Weighted clusters for the spin-1 bilinear-biquadratic model on a modulated square lattice, J = (0.2, 0.5, 1), b = 0.2

Spins 1 sit on an infinite square lattice with a periodic pattern of couplings. Its 2D cell has eight sites (A1 to A8), and A6(0,−1) is A6 shifted by (0,−1) cells. Each cell's 16 bonds form three symmetry classes:
class 1, J₁ = 0.2: A1–A2, A3–A4, A5–A7, A6–A8 (making dimers)
class 2, J₂ = 0.5: A1–A6(0,−1), A1–A7, A2–A5(−1,0), A2–A8, A3–A6, A3–A7(0,1), A4–A5, A4–A8(1,0) (making squares)
class 3, J₃ = 1: A1–A4, A2–A3, A5–A6(1,−1), A7–A8(1,−1) (making dimers)
H = Σ J [Sᵢ·Sⱼ + b (Sᵢ·Sⱼ)²] counts each bond once, with b = 0.2 and ħ = 1. Bound the ground-state energy per site, e.

Bounds are rounded outwards (lower ones down, upper ones up). Unless stated otherwise, gaps and percentages come from the printed numbers.

Let c₁, c₂, c₃ be the means of ⟨S·S⟩ over each class and q₁, q₂, q₃ those of ⟨(S·S)²⟩ over each class. Then e = 0.1 c₁ + 0.5 c₂ + 0.5 c₃ + 0.02 q₁ + 0.1 q₂ + 0.1 q₃. One bond has S·S = −2, −1, 1 at total spin 0, 1, 2, with levels −0.24, −0.16, 0.24 in class 1; −0.6, −0.4, 0.6 in class 2; −1.2, −0.8, 1.2 in class 3. Term by term, e ≥ −(1/2) × 0.24 − 0.6 − (1/2) × 1.2 = −1.3200.

Any state bounds e from above. These repeat a unit along the given cell vectors, perhaps with commuting or disjoint gates on top, so that interval arithmetic can evaluate them on the infinite lattice.
optimized unit | repeated by | e ≤
eight unentangled spins | (1,0) (0,1) | −0.66 + 10⁻⁶
one 8-site cluster | (1,0) (0,1) | −0.8006
one 8-site cluster joined by four 2-site gates | (1,0) (0,1) | −0.8357

For Anderson's cluster bound, spread one cell's total couplings, 0.8 for c₁, 4 for c₂, 4 for c₃, 0.16 for q₁, 0.8 for q₂ and 0.8 for q₃, over the matching terms in a cluster, to make an operator W. Averaged over its symmetry copies, ⟨W⟩ = 8e in the ground state, so e ≥ λ/8 for its lowest eigenvalue λ. The weights can be tuned, and other terms added with weights that cancel over equivalent places, since neither changes that average. These are five of 38 clusters tried with tuned weights, each the best trade-off of bound and simplicity in its size range, except IV, picked as a weaker contrast:
I, A1 with its four neighbours: A1, A2, A4, A6(0,−1), A7
II, A1 with its four neighbours and one further site: A1, A2, A4, A6(0,−1), A7, A5(−1,0)
III, a class-2 bond with five of its six neighbours and one further site: A1, A6(0,−1), A2, A5(−1,0), A3(0,−1), A7, A4, A2(0,−1)
IV, a square with four of its eight neighbours: A1, A2, A3, A4, A5(−1,0), A6(0,−1), A7(0,1), A8(1,0)
V, a class-2 square with five of its eight neighbours: A1, A7, A3(0,−1), A6(0,−1), A2(0,−1), A8(0,−1), A2, A5(−1,0), A4

The table has certified lower bounds on e, with the number of free weights in brackets. The gap is from a row's best bound to the best trial state's energy, relative to 1.1290, that state's depth below the infinite-temperature energy 22/75.
cluster | sites | bonds by class | equal weights | tuned weights | added pair terms | added four-site terms | gap | seconds
I | 5 | 1+2+1 | −0.9234 | −0.9234 (2) | −0.9229 (4) | none free | 7.7% | <0.1
II | 6 | 1+3+2 | −0.9456 | −0.9180 (6) | −0.9143 (10) | none free | 7.0% | 0.2
III | 8 | 1+5+3 | −0.9275 | −0.9070 (12) | −0.8977 (30) | −0.8974 (79) | 5.5% | 11
IV | 8 | 2+4+4 | −0.9858 | −0.9788 (2) | none free | none free | 13% | 0.5
V | 9 | 2+6+3 | −0.9375 | −0.9034 (16) | −0.8971 (42) | not run | 5.4% | 18
On V, tuned weights close 33% of the gap from −0.9375 and added pair terms 6.2%. The 6 sites of II beat the 8 of IV by 0.0645.

Number the sites of III from 1 to 8. Each row's terms share its weight evenly.
for | terms | equal weight | mean in a ground state of that W | tuned weight
c₁ | 1–3 | 0.8 | −1.155 | 0.8
c₂ | 1–2 | 0.8 | −1.053 | 1.57
c₂ | 1–6 | 0.8 | −1.154 | 1.18
c₂ | 2–5 | 0.8 | −1.065 | 0.74
c₂ | 3–4 | 0.8 | −1.413 | 0.14
c₂ | 5–6 | 0.8 | −1.242 | 0.37
c₃ | 1–7 | 4/3 | −1.401 | 2.26
c₃ | 2–4 | 4/3 | −1.454 | 1.21
c₃ | 5–8 | 4/3 | −1.488 | 0.53
q₁ | 1–3 | 0.16 | 2.101 | 0.16
q₂ | 1–2 | 0.16 | 2.007 | 0.25
q₂ | 1–6 | 0.16 | 2.106 | 0.25
q₂ | 2–5 | 0.16 | 1.991 | 0.12
q₂ | 3–4 | 0.16 | 2.410 | 0.07
q₂ | 5–6 | 0.16 | 2.183 | 0.11
q₃ | 1–7 | 4/15 | 2.412 | 0.43
q₃ | 2–4 | 4/15 | 2.489 | 0.29
q₃ | 5–8 | 4/15 | 2.560 | 0.08
Equal weights let c₂ be −1.413 on 3–4 but −1.053 on the equivalent 1–2. Tuning gives these two terms the weights 0.14 and 1.6, and both means become −1.166 in a mixture of the tuned W's lowest states. For total Sᶻ = 0, 1, 2, 3, 4, W's lowest levels are −7.2553, −7.2553, −7.2553, −6.8011, −5.8880, and no other sector goes below the least of them. With these rounded weights, interval Cholesky factorization proves W ≥ −7.2553, so e ≥ −0.9070.

That optimum still tells apart operators that the lattice makes equivalent. Added terms equalize the sets (a), (b) and (c) in turn, each the best of up to four tried, using six of the 18 further free weights.
set | added terms | mean just before its turn | weight
(a) | S·S on 1–8 | −0.730 | 0.13
(a) | S·S on 4–6 | −1.073 | 0.09
(a) | S·S on 5–7 | −0.899 | −0.22
(b) | S·S on 1–4 | 0.913 | 0.02
(b) | S·S on 2–3 | 0.903 | −0.16
(b) | S·S on 2–8 | 0.907 | −0.31
(b) | S·S on 6–7 | 0.936 | 0.45
(c) | S·S on 1–5 | 0.855 | −0.63
(c) | S·S on 2–6 | 0.875 | 0.63
The 18 earlier weights are now 0.8, 1.71, 1.48, 0.47, 0.1, 0.24, 2.6, 0.78, 0.62, 0.16, 0.3, 0.21, 0.14, 0.08, 0.07, 0.44, 0.2, 0.16. With this rounding, W ≥ −7.1852, so e ≥ −0.8982, a gain of 0.0088. With unrounded weights, the three steps bring 69%, 20% and 11% of the gain. The table's −0.8977 comes from a separate certificate, with all 30 free weights tuned to seven decimals.

The best lower bound is the table's entry for V with added pair terms, whose certificate isn't printed. So −0.8971 ≤ e ≤ −0.8357, which is 0.1757 to 0.2371 below the unentangled state's −0.66. Diagonalizing 8 sites with periods (1,0) (0,1) gives an uncertified −0.9098, which the lower bound rules out for the infinite lattice.
uncertified mean | optimum of cluster V | best trial state | difference × coefficient in e
c₁ | −1.0055 | −0.8200 | 0.0186
c₂ | −1.1607 | −1.0891 | 0.0358
c₃ | −1.4314 | −1.3782 | 0.0266
q₁ | 1.9855 | 1.8312 | −0.0031
q₂ | 2.1159 | 2.0381 | −0.0078
q₃ | 2.4832 | 2.3950 | −0.0088
The last column adds up to 0.0613, which differs from cluster V's gap of 0.0614 owing to rounding.

Retuning cluster III, without added terms, at other values of b gives these bounds, beside some of its uncertified means:
b | e ≥ | q₁ | q₂ | q₃
−0.4 | −2.5006 | 2.02 | 2.09 | 3.03
−0.2 | −1.9540 | 2.03 | 2.11 | 2.89
0 | −1.4209 | 2.03 | 2.12 | 2.72
0.4 | −0.4216 | 1.93 | 2.08 | 2.20
0.6 | −0.0327 | 1.30 | 1.45 | 1.24
1 | 0.4883 | 1.23 | 1.16 | 1.03
Used as a trial state at another b, the original ground state has energy e + (0.1 q₁ + 0.5 q₂ + 0.5 q₃)(b − 0.2), which can't be below that row's bound. Since e ≤ −0.8357, b = 0.4 gives 0.1 q₁ + 0.5 q₂ + 0.5 q₃ ≥ (−0.4216 + 0.8357)/0.2 ≥ 2.070 and b = −0.4 gives 0.1 q₁ + 0.5 q₂ + 0.5 q₃ ≤ (−2.5006 + 0.8357)/(−0.6) ≤ 2.775.